Casimir bounds for spins 1 on a square gyrobicupola

All 16 sites have spin s = 1. H = Σ J Sᵢ·Sⱼ over 32 bonds:
J = 1 on the path 1–2–…–8, 1–8, 1–9, 1–16, 2–9, 2–13, 3–10, 3–13, 4–10, 4–14, 5–11, 5–14, 6–11, 6–15, 7–12, 7–15, 8–12, 8–16, 9–10, 9–12, 10–11, 11–12, 13–14, 13–16, 14–15, 15–16
Bound E₀, the lowest of its 4.3×10⁷ energies, by splitting H into solvable pieces.

Bounds are rounded outwards (lower ones down, upper ones up). Gaps, the slack and its shares come from the printed numbers.

If H is a sum of pieces, E₀ is at least the sum of their lowest eigenvalues. S(A) sums the spins on the sites A, so S(A)² = Σ s(s+1) + 2Σ Sᵢ·Sⱼ. Two such spins of sizes a and b, coupled to c (written a ⊗ b → c), have S(A)·S(B) = [c(c+1) − a(a+1) − b(b+1)]/2. Images are under the 16 symmetries generated by (1 2)(3 8)(4 7)(5 6)(10 12)(13 16)(14 15) and (1 8 7 6 5 4 3 2)(9 16 12 15 11 14 10 13).

Minimizing each bond, E₀ ≥ −32×1×(1 + 1) = −64. That would need S₁·S(2,8,9,16) = −4×2 = −8, below its minimum −5.

A star is a site with some of its neighbours. A linear program shares the couplings among stars:
  0.5 S₁·S(2,8,9,16) ≥ −0.5×1×(4 + 1) = −2.5 [8 images]
  0.5 S₉·S(1,2,10,12) ≥ −0.5×1×(4 + 1) = −2.5 [8 images]
Pairs in several pieces get their full J: 2×0.5 = 1 on 1–2, 1–9, 9–10 (and pairs equivalent by symmetry). So E₀ ≥ −8×2.5 − 8×2.5 = −40. No weights do better: ⟨Sᵢ·Sⱼ⟩ = −1 on 1–2, 9–10; −1.5 on 1–9 (and images) obeys all such inequalities at this energy. But it makes S(1,2,9)² = 6 + 2×(−1 − 2×1.5) = −2, below its minimum 0.

Adding triangles:
  0.5 S(1,2,9)² ≥ 0 [8 images]
  0.5 S₉·S(10,12) ≥ −0.5×1×(2 + 1) = −1.5 [8 images]
Pairs in several pieces get their full J: 2×0.5 = 1 on 9–10 (and pairs equivalent by symmetry). Subtract the squares' s(s+1) terms, 12×2 = 24. So E₀ ≥ −8×1.5 − 24 = −36. Bicliques such as S(1,12)·S(8,9) gain nothing.

S(A)², S(B)² and S(A)·S(B) commute, so mixed pieces are solvable too, bonded or not:
  −0.034 S(1,9)·S(3,10,11,13) + 0.006 S(1,9)² + 0.017 S(3,10,11,13)² is least at 0 ⊗ 0 → 0: −0.034×0 + 0.006×0 + 0.017×0 = 0 [16 images]
  −0.034 S(1,9)·S(3,13,15,16) + 0.006 S(1,9)² + 0.017 S(3,13,15,16)² is least at 0 ⊗ 0 → 0: −0.034×0 + 0.006×0 + 0.017×0 = 0 [16 images]
  0.404 S₁·S(2,8,9,16) + 0.068 S(2,8,9,16)² is least at 1 ⊗ 2 → 1: 0.404×(−3) + 0.068×6 = −0.804 [8 images]
  −0.076 S(1,2)·S(9,10,12) + 0.024 S(1,2)² + 0.027 S(9,10,12)² is least at 0 ⊗ 0 → 0: −0.076×0 + 0.024×0 + 0.027×0 = 0 [8 images]
  0.4 S₉·S(1,2,10,12) + 0.05 S(1,2,10,12)² is least at 1 ⊗ 4 → 3: 0.4×(−5) + 0.05×20 = −1 [8 images]
  −0.022 S(9,11)·S(3,4,10) − 0.077 S(9,11)² + 0.022 S(3,4,10)² is least at 2 ⊗ 1 → 3: −0.022×2 − 0.077×6 + 0.022×2 = −0.462 [8 images]
  −0.002 S₁·S₁₀ ≥ −0.002×1×1 = −0.002 [16 images]
  −0.002 S₁·S₁₂ ≥ −0.002×1×1 = −0.002 [16 images]
Pairs in several pieces get their full J: 2×0.404 + 0.1 + 0.048 + 0.044 = 1 on 1–2; 0.136 − 4×0.034 = 0 on 1–3; 0.404 + 0.4 + 0.136 + 0.044 + 3×0.034 + 2×0.012 − 0.034 − 0.076 = 1 on 1–9; 0.1 + 2×0.034 − 0.002 − 0.022 − 2×0.034 − 0.076 = 0 on 1–10; 0.034 − 0.034 = 0 on 1–11; 0.136 + 0.1 − 0.002 − 0.022 − 4×0.034 − 0.076 = 0 on 1–12; 2×0.4 + 2×0.054 + 6×0.034 − 2×0.022 − 2×0.034 = 1 on 9–10; 2×0.1 + 2×0.054 + 4×0.034 − 4×0.034 − 2×0.154 = 0 on 9–11; 0.136 + 2×0.034 − 6×0.034 = 0 on 9–13; 2×0.034 − 2×0.034 = 0 on 9–14 (and pairs equivalent by symmetry). Subtract the squares' s(s+1) terms, 6.664×2 = 13.328. So E₀ ≥ −8×0.804 − 8×1 − 8×0.462 − 16×0.002 − 16×0.002 − 13.328 = −31.52.

Any state's mean energy bounds E₀ from above. A collinear state with 4, 8, 9, 11, 13, 15 down frustrates 1–2, 1–16, 2–3, 3–10, 5–6, 5–14, 6–7, 7–12 and gives −24×1 + 8×1 = −16. In a coupled state Sᵢ acts as gᵢS(A) (projection theorem), with g = 1 at first. Joining A to B adds the energy K times the product S(A)·S(B), where K = Σ J gᵢgⱼ over the bonds between them:
  Align S(4,13) to 2: g = 1/2.
  Align S(6,14) to 2: g = 1/2.
  Align S(7,16) to 2: g = 1/2.
  Align S(9,11) to 2: g = 1/2.
  Align S(10,12) to 2: g = 1/2.
  S₁ with S₂, 1 ⊗ 1 → 0: product (0 − 2 − 2)/2 = −2, K = 1, energy −2.
  S₃ with S(4,13), 1 ⊗ 2 → 1: product (2 − 2 − 6)/2 = −3, K = 2×1×(1/2) = 1, energy −3; g scales by (2 − 3)/2 = −1/2 and 3/2.
  S₅ with S(6,14), 1 ⊗ 2 → 1: product (2 − 2 − 6)/2 = −3, K = 2×1×(1/2) = 1, energy −3; g scales by (2 − 3)/2 = −1/2 and 3/2.
  S(9,11) with S(10,12), 2 ⊗ 2 → 0: product (0 − 6 − 6)/2 = −6, K = 4×1×(1/2)×(1/2) = 1, energy −6.
  S(7,16) with S₈, 2 ⊗ 1 → 1: product (2 − 6 − 2)/2 = −3, K = 2×1×(1/2) = 1, energy −3; g scales by (6 − 3)/2 = 3/2 and −1/2.
  S(5,6,14) with S(7,8,16), 1 ⊗ 1 → 2: product (6 − 2 − 2)/2 = 1, K = 1×(3/4)×(3/4) = 0.5625, energy 0.5625; g scales by 1/2 and 1/2.
  S(5,6,7,8,14,16) with S₁₅, 2 ⊗ 1 → 1: product (2 − 6 − 2)/2 = −3, K = 4×1×(3/8) = 1.5, energy −4.5; g scales by (6 − 3)/2 = 3/2 and −1/2.
  S(3,4,13) with S(5,6,7,8,14,15,16), 1 ⊗ 1 → 0: product (0 − 2 − 2)/2 = −2, K = 1×(−3/8)×(3/4) + 3×1×(9/16)×(3/4) = 63/64, energy −63/32.
So E₀ ≤ −2 − 3×3 − 6 + 0.5625 − 4.5 − 63/32 = −733/32, with S = 0.

method | certified E₀ | relative gap to −26.623
32 bonds | ≥ −64.000 | 140%
+ 176 stars | ≥ −40.000 | 50%
+ 8 triangles | ≥ −36.000 | 35%
+ 10 bicliques | ≥ −36.000 | 35%
96 pieces as above | ≥ −31.520 | 18%
best mixed pieces found on pairs, ≤ 6 connected sites, stars or bicliques (0.1 s) | ≥ −31.255 | 17%
SDP, ⟨O†O⟩ ≥ 0 for O linear in the spins (12 moments, <0.1 s) | ≥ −40.001 | 50%
SDP, O quadratic (518 moments, 1 s) | ≥ −28.210 | 6.0%
collinear | ≤ −16.000 | 40%
coupled | ≤ −22.906 | 14%
matrix-product state (80 multiplets kept, S = 0, 3 s) | ≤ −26.623 | 0

Uncertified ⟨Sᵢ·Sⱼ⟩, averaged over images, in the matrix-product state (coupled state in brackets): −0.937 (−0.672) on 1–2, −0.553 (−0.475) on 1–9, −1.284 (−1.242) on 9–10. The last split's slack, −26.623 + 31.52 = 4.897, divides among its pieces by how far their means in that state (from unrounded correlations) exceed their minima:
piece | mean | minimum | share with images
0.404 S₁·S(2,8,9,16) + 0.068 S(2,8,9,16)² | −0.677 | −0.804 | 21%
−0.034 S(1,9)·S(3,10,11,13) + 0.006 S(1,9)² + 0.017 S(3,10,11,13)² | 0.063 | 0 | 21%
−0.034 S(1,9)·S(3,13,15,16) + 0.006 S(1,9)² + 0.017 S(3,13,15,16)² | 0.052 | 0 | 17%
−0.076 S(1,2)·S(9,10,12) + 0.024 S(1,2)² + 0.027 S(9,10,12)² | 0.099 | 0 | 16%
−0.022 S(9,11)·S(3,4,10) − 0.077 S(9,11)² + 0.022 S(3,4,10)² | −0.380 | −0.462 | 13%
0.4 S₉·S(1,2,10,12) + 0.05 S(1,2,10,12)² | −0.931 | −1 | 11%
−0.002 S₁·S₁₀ | −0.001 | −0.002 | <0.5%
−0.002 S₁·S₁₂ | −0.001 | −0.002 | <0.5%
Rounding makes the shares total 99%.